Moment hierarchy for the spin-1/2 XYZ model in a field on the triangle-decorated simple cubic lattice, J = (1, 1), η = 0.8, Δ = 0.4, h = 3

Spins 1/2 with Pauli matrices X, Y, Z sit on the infinite simple cubic lattice with an extra site joined to both ends of every bond. Its 3D cell has four sites (A, B1 to B3), and A(1,0,0) is A shifted by (1,0,0) cells. Each cell's nine bonds form two symmetry classes:
class 1, J₁ = 1: A–A(1,0,0), A–A(0,1,0), A–A(0,0,1) (original bonds, making a connected net)
class 2, J₂ = 1: A–B1, A–B1(0,1,0), A–B2, A–B2(0,0,1), A–B3, A–B3(−1,0,0) (making a connected net)
H = Σ J (XᵢXⱼ + η YᵢYⱼ + Δ ZᵢZⱼ) − h Σ Zᵢ counts each bond once, with η = 0.8, Δ = 0.4 and h = 3. Bound the ground-state energy per site, e.

Bounds and proved ranges are rounded outwards (lower ends down, upper ends up), and a tiny safety margin can shift even round values. Gaps and percentages come from the printed numbers.

Let x₁, x₂ be the means of ⟨XX⟩ over each class, y₁, y₂ those of ⟨YY⟩ over each class, z₁, z₂ those of ⟨ZZ⟩ over each class and m(A), m(B) those of ⟨Z⟩ over each letter's sites. Then e = 0.75 x₁ + 1.5 x₂ + 0.6 y₁ + 1.2 y₂ + 0.3 z₁ + 0.6 z₂ − 0.75 m(A) − 2.25 m(B). Squares give a first bound. Products are symmetrized, so that anticommuting strings cancel, and a string outside H is bounded by ±1.
Call A site 0 and A(1,0,0), A(−1,0,0), A(0,1,0), A(0,−1,0), A(0,0,1), A(0,0,−1), B1, B2, B3, B1(0,1,0), B2(0,0,1), B3(−1,0,0) sites 1 to 12, with T₁ = X₀X₁+X₀X₂+X₀X₃+X₀X₄+X₀X₅+X₀X₆, T₂ = X₀X₇+X₀X₈+X₀X₉+X₀X₁₀+X₀X₁₁+X₀X₁₂, T₃ = Y₀Y₁+Y₀Y₂+Y₀Y₃+Y₀Y₄+Y₀Y₅+Y₀Y₆, T₄ = Y₀Y₇+Y₀Y₈+Y₀Y₉+Y₀Y₁₀+Y₀Y₁₁+Y₀Y₁₂, T₅ = Z₀Z₁+Z₀Z₂+Z₀Z₃+Z₀Z₄+Z₀Z₅+Z₀Z₆, T₆ = Z₀Z₇+Z₀Z₈+Z₀Z₉+Z₀Z₁₀+Z₀Z₁₁+Z₀Z₁₂ and T₇ = Z₀. For V = 9.41 + T₁ + 0.86 T₃ + 0.52 T₅ + 0.14 T₆ + 0.29 T₇,
  0 ≤ V² = 88.5481 + 18.82 T₁ + 16.1852 T₃ + 9.7864 T₅ + 2.6348 T₆ + 5.4578 T₇ + T₁² + 1.72 T₁T₃ + 1.04 T₁T₅ + 0.28 T₁T₆ + 0.58 T₁T₇ + 0.7396 T₃² + 0.8944 T₃T₅ + 0.2408 T₃T₆ + 0.4988 T₃T₇ + 0.2704 T₅² + 0.1456 T₅T₆ + 0.3016 T₅T₇ + 0.0196 T₆² + 0.0812 T₆T₇ + 0.0841 T₇².
On average T₁ = 6x₁, T₃ = 6y₁, T₅ = 6z₁, T₆ = 6z₂, T₇ = m(A), T₁² ≤ 36, T₁T₃ = −6z₁, T₁T₅ = −6y₁, T₁T₆ = 0, T₁T₇ = 0, T₃² ≤ 36, T₃T₅ = −6x₁, T₃T₆ = 0, T₃T₇ = 0, T₅² ≤ 36, T₅T₆ ≤ 30 + 6z₂, T₅T₇ = 6m(A), T₆² ≤ 36, T₆T₇ = 6m(B) and T₇² = 1, so 107.5536 x₁ + 90.8712 y₁ + 48.3984 z₁ + 16.6824 z₂ + 7.2674 m(A) + 0.4872 m(B) ≥ −166.0658.
Call B1 site 0 and A, A(0,−1,0) sites 1 to 2, with T₁ = X₀X₁+X₀X₂, T₂ = Y₀Y₁+Y₀Y₂, T₃ = Z₀Z₁+Z₀Z₂ and T₄ = Z₀. For V = −1.26 − 0.4 T₁ − 0.34 T₂ − 0.23 T₃ + T₄,
  0 ≤ V² = 1.5876 + 1.008 T₁ + 0.8568 T₂ + 0.5796 T₃ − 2.52 T₄ + 0.16 T₁² + 0.272 T₁T₂ + 0.184 T₁T₃ − 0.8 T₁T₄ + 0.1156 T₂² + 0.1564 T₂T₃ − 0.68 T₂T₄ + 0.0529 T₃² − 0.46 T₃T₄ + T₄².
On average T₁ = 2x₂, T₂ = 2y₂, T₃ = 2z₂, T₄ = m(B), T₁² = 2 + 2x₁, T₁T₂ = −2z₂, T₁T₃ = −2y₂, T₁T₄ = 0, T₂² = 2 + 2y₁, T₂T₃ = −2x₂, T₂T₄ = 0, T₃² = 2 + 2z₁, T₃T₄ = 2m(A) and T₄² = 1, so 0.32 x₁ + 1.7032 x₂ + 0.2312 y₁ + 1.3456 y₂ + 0.1058 z₁ + 0.6152 z₂ − 0.92 m(A) − 2.52 m(B) ≥ −3.2446.
Multiplying by 0.004273 and 0.8807 and adding gives e ≥ −3.56712 + R, with the remainder R = 0.0086 x₁ − 0.000009 x₂ + 0.00809 y₁ + 0.01494 y₂ + 0.00002 z₁ − 0.0131 z₂ + 0.0292 m(A) − 0.03272 m(B) (rounded away from zero). Since x₁ ≥ −1, x₂ ≤ 1, y₁ ≥ −1, y₂ ≥ −1, z₁ ≥ −1, z₂ ≤ 1, m(A) ≥ −1 and m(B) ≤ 1, R ≥ −0.10668. So e ≥ −3.6738.

Any state bounds e from above. These repeat a unit along the given cell vectors, perhaps with commuting or disjoint gates on top, so that interval arithmetic can evaluate them on the infinite lattice.
optimized unit | repeated by | e ≤
eight unentangled spins | (1,1,0) (1,0,1) (0,1,1) | −3.0053
eight spins with 18 commuting gates exp(−iθSᶻSᶻ), one a bond, in local axes | (1,1,0) (1,0,1) (0,1,1) | −3.0966
one 16-site cluster | (1,0,1) (1,0,−1) (0,2,0) | −3.0562
one 16-site cluster joined by three 4-site gates | (1,0,1) (1,0,−1) (0,2,0) | −3.0856

The matrix ⟨P†Q⟩ over any list of operators is positive semidefinite in every state. A ground state averaged over symmetries keeps its energy, so entries can be equated under translations and 48 point operations, and many vanish or coincide by spin symmetries and time reversal. Optimizing over the remaining entries, or moments, is a semidefinite program, whose dual certificate is verified in interval arithmetic. Lists are centred on A and B1, with 1 included, and reach is the sum of an operator's sites' distances from the centre, in bonds. For example, with A, A(1,0,0), B1, A(−1,0,0) as sites 0 to 3, the matrix's real part includes
P \ Q | X₀ | X₁ | X₂ | iZ₀Y₂ | iZ₀Y₃
X₀ | 1 | x₁ | x₂ | y₂ | y₁
X₁ | x₁ | 1 | ⟨X₁X₂⟩ | 0 | 0
X₂ | x₂ | ⟨X₁X₂⟩ | 1 | −z₂ | 0
iZ₀Y₂ | y₂ | 0 | −z₂ | 1 | ⟨Y₂Y₃⟩
iZ₀Y₃ | y₁ | 0 | 0 | ⟨Y₂Y₃⟩ | 1

rung | operators added (how many at each centre) | moments | e ≥ | relative gap to −3.0966 | seconds
1 | X, Y, Z to reach 1 (39+9); H's own bond strings to reach 1 (36+6) | 53 | −3.2463 | 4.8% | <0.1
2 | X, Y, Z to reach 2 (183+69); H's own bond strings to reach 2 (54+9) | 296 | −3.2460 | 4.8% | 0.3
3 | other Pauli strings on bonds to reach 2 (108+18) | 504 | −3.1641 | 2.2% | 0.8
4 | H's own bond strings to reach 3 (234+69); other Pauli strings on bonds to reach 3 (468+138) | 1829 | −3.1475 | 1.6% | 10

Starting from rung 3's −3.1641, each group of operators is either dropped or extended by one shell, and the extensions' gains were used to choose rung 4:
operators | e ≥ if dropped | next reach (how many) | moments | e ≥ if extended
X, Y, Z | −3.2217 | 3 (531+285) | 1068 | −3.1550
H's own bond strings | −3.1703 | 3 (234+69) | 1068 | −3.1625
other Pauli strings on bonds | −3.2460 | 3 (468+138) | 1268 | −3.1489
Dropping other Pauli strings on bonds costs most, 0.0819 or 121% of that rung's gap. Of the extensions that were run, that of other Pauli strings on bonds gains most, 0.0152 or 23% of that rung's gap.

Rung 4 raises the −3.6738 worked out above to −3.1475, with a separate certificate that isn't printed. So −3.1475 ≤ e ≤ −3.0966, which is 0.0913 to 0.1422 below the unentangled state's −3.0053. Minimizing and maximizing a mean under rung 3 and e ≤ −3.0966 bounds it too.
symmetry-averaged mean | rung 4, uncertified | best trial state | proved range
x₁ | −0.716 | −0.909 | −0.968 to −0.205
x₂ | −0.052 | 0.001 | −0.192 to 0.021
y₁ | −0.281 | −0.099 | not run
y₂ | −0.085 | −0.074 | not run
z₁ | −0.183 | −0.105 | not run
z₂ | −0.004 | 0.009 | not run
m(A) | 0.004 | 0.009 | not run
m(B) | 0.978 | 0.994 | ≥ 0.899
XX on A–B1(1,0,0) (2 steps) | 0.001 | not run | −0.086 to 0.113
XX on A–A(1,1,0) (2 steps) | 0.702 | not run | 0.012 to 0.967
XX on A–B1(1,0,1) (3 steps) | −0.006 | not run | −0.142 to 0.137
XX on A–A(1,1,1) (3 steps) | −0.678 | not run | not run

At other values of h, rung 3 and a state with commuting gates, its repeating unit and angles chosen afresh for each row, give these bounds, beside some of the rung's uncertified means:
h | e ≥ | e ≤ | relative gap | m(A) | m(B) | XX on A–B1(1,0,0)
0 | −1.4560 | −1.2016 | 21% | 0.00 | 0.00 | −0.18
1 | −1.8093 | −1.6739 | 8.1% | −0.23 | 0.88 | 0.02
2 | −2.4559 | −2.3663 | 3.8% | −0.12 | 0.95 | 0.01
4 | −3.9127 | −3.8603 | 1.4% | 0.11 | 0.99 | 0.005
5 | −4.6988 | −4.6557 | 0.93% | 0.24 | 0.99 | 0.003
7 | −6.3747 | −6.3399 | 0.55% | 0.49 | 1.00 | −0.0003